The curvature of the energy in N for the spin-1 XXZ model on a square

The bonds ⟨ij⟩ are 1–2, 1–4, 2–3, 3–4. H = Σ J [SᵢˣSⱼˣ + SᵢʸSⱼʸ + Δ SᵢᶻSⱼᶻ], in the sector whose total Sᶻ is N below its maximum. With E(N) the lowest eigenvalue, is G = E(N + 1) + E(N − 1) − 2E(N) positive?
  (a) N = 4; J = 2; Δ = 4
  (b) N = 4; J = 2; Δ = 3

Bounds are rounded outwards (lower ones down, upper ones up). Percentages come from the rounded numbers as printed.

(a) Take N = 3. Turn sites 1 and 3 by π about z, which reverses the sign of the transverse terms (Marshall). Label each site by its number m of steps down from Sᶻ = 1, and write each coefficient as ψ times the root of the product of the binomial coefficients C(2, m). No off-diagonal element is positive, so by Perron–Frobenius some ground state is nonnegative and has every symmetry. Up to the site permutations (1 2 3 4) and (1 3), the amplitudes (with their weights) are ψ₁ on 2100 (16), ψ₂ on 2010 (8), ψ₃ on 1110 (32). The weight w counts the configurations that share an amplitude, times that product. H is symmetric for the squared norm Σ wψ², and ⟨H⟩ = Σ wψ(Hψ)/Σ wψ². On the amplitudes, H acts as
  (Hψ)₁ = −2ψ₁ − 2ψ₂ − 4ψ₃
  (Hψ)₂ = −4ψ₁ − 16ψ₂ − 8ψ₃
  (Hψ)₃ = −2ψ₁ − 2ψ₂ − 4ψ₃
For any positive ψ, the lowest level is a weighted average of the entry-by-entry ratios Hψ/ψ, as the overlap of ψ with that nonnegative ground state shows. So the least ratio is a lower bound (Barta), while ⟨H⟩ is an upper bound. ψ = (1, 6, 1) gives Hψ = (−18, −108, −18), and the ratios are all equal, so E(3) = −18.

Take N = 4. The amplitudes (with their weights) are ψ₁ on 2200 (4), ψ₂ on 2110 (32), ψ₃ on 2101 (16), ψ₄ on 2020 (2), ψ₅ on 1111 (16). Now
  (Hψ)₁ = −8ψ₂
  (Hψ)₂ = −ψ₁ − 8ψ₂ − 4ψ₃ − ψ₄ − 4ψ₅
  (Hψ)₃ = −8ψ₂
  (Hψ)₄ = −16ψ₂ − 32ψ₄
  (Hψ)₅ = −8ψ₂
ψ = (1, 2, 1, 40, 1) gives Hψ = (−16, −65, −16, −1312, −16), with ratios −16, −32.5, −16, −32.8, −16. The least gives E(4) ≥ −164/5 = −32.8, and ⟨H⟩ = (−64 − 4160 − 256 − 104960 − 256)/(4 + 128 + 16 + 3200 + 16) ≤ −32.6087.

Take N = 5. The amplitudes (with their weights) are ψ₁ on 2210 (16), ψ₂ on 2120 (8), ψ₃ on 2111 (32). Now
  (Hψ)₁ = −2ψ₁ − 2ψ₂ − 4ψ₃
  (Hψ)₂ = −4ψ₁ − 16ψ₂ − 8ψ₃
  (Hψ)₃ = −2ψ₁ − 2ψ₂ − 4ψ₃
ψ = (1, 6, 1) gives Hψ = (−18, −108, −18), and the ratios are all equal, so E(5) = −18.

Hence G ≥ −18 − 18 − 2·(−32.6087) = 29.2174 and G ≤ −18 − 18 − 2·(−32.8) = 29.6, a range of 1.3% of the uncertified numerical value 29.422. So G > 0, and at any chemical potential μ strictly between −14.6087 and 14.6087, E − μN is lower at N = 4 than at 3 or 5.

(b) Take N = 3. Up to the site permutations (1 2 3 4) and (1 3), the amplitudes (with their weights) are ψ₁ on 2100 (16), ψ₂ on 2010 (8), ψ₃ on 1110 (32). Now
  (Hψ)₁ = −2ψ₁ − 2ψ₂ − 4ψ₃
  (Hψ)₂ = −4ψ₁ − 12ψ₂ − 8ψ₃
  (Hψ)₃ = −2ψ₁ − 2ψ₂ − 4ψ₃
ψ = (8, 35, 8) gives Hψ = (−118, −516, −118), with ratios of about −14.75, −14.74, −14.75. The least gives E(3) ≥ −59/4 = −14.75, and ⟨H⟩ = (−15104 − 144480 − 30208)/(1024 + 9800 + 2048) ≤ −14.7445.

Take N = 4. The amplitudes (with their weights) are ψ₁ on 2200 (4), ψ₂ on 2110 (32), ψ₃ on 2101 (16), ψ₄ on 2020 (2), ψ₅ on 1111 (16). Now
  (Hψ)₁ = −8ψ₂
  (Hψ)₂ = −ψ₁ − 6ψ₂ − 4ψ₃ − ψ₄ − 4ψ₅
  (Hψ)₃ = −8ψ₂
  (Hψ)₄ = −16ψ₂ − 24ψ₄
  (Hψ)₅ = −8ψ₂
ψ = (1, 2, 1, 29, 1) gives Hψ = (−16, −50, −16, −728, −16), with ratios of about −16, −25, −16, −25.10, −16. The least gives E(4) ≥ −728/29 ≥ −25.1035, and ⟨H⟩ = (−64 − 3200 − 256 − 42224 − 256)/(4 + 128 + 16 + 1682 + 16) ≤ −24.9187.

Take N = 5. The amplitudes (with their weights) are ψ₁ on 2210 (16), ψ₂ on 2120 (8), ψ₃ on 2111 (32). Now
  (Hψ)₁ = −2ψ₁ − 2ψ₂ − 4ψ₃
  (Hψ)₂ = −4ψ₁ − 12ψ₂ − 8ψ₃
  (Hψ)₃ = −2ψ₁ − 2ψ₂ − 4ψ₃
ψ = (8, 35, 8) gives Hψ = (−118, −516, −118), with ratios of about −14.75, −14.74, −14.75. The least gives E(5) ≥ −59/4 = −14.75, and ⟨H⟩ = (−15104 − 144480 − 30208)/(1024 + 9800 + 2048) ≤ −14.7445.

Hence G ≥ −14.75 − 14.75 − 2·(−24.9187) = 20.3374 and G ≤ −14.7445 − 14.7445 − 2·(−25.1035) = 20.718, a range of 1.9% of the numerical value 20.497. So G > 0, and at any chemical potential μ strictly between −10.1687 and 10.1687, E − μN is lower at N = 4 than at 3 or 5.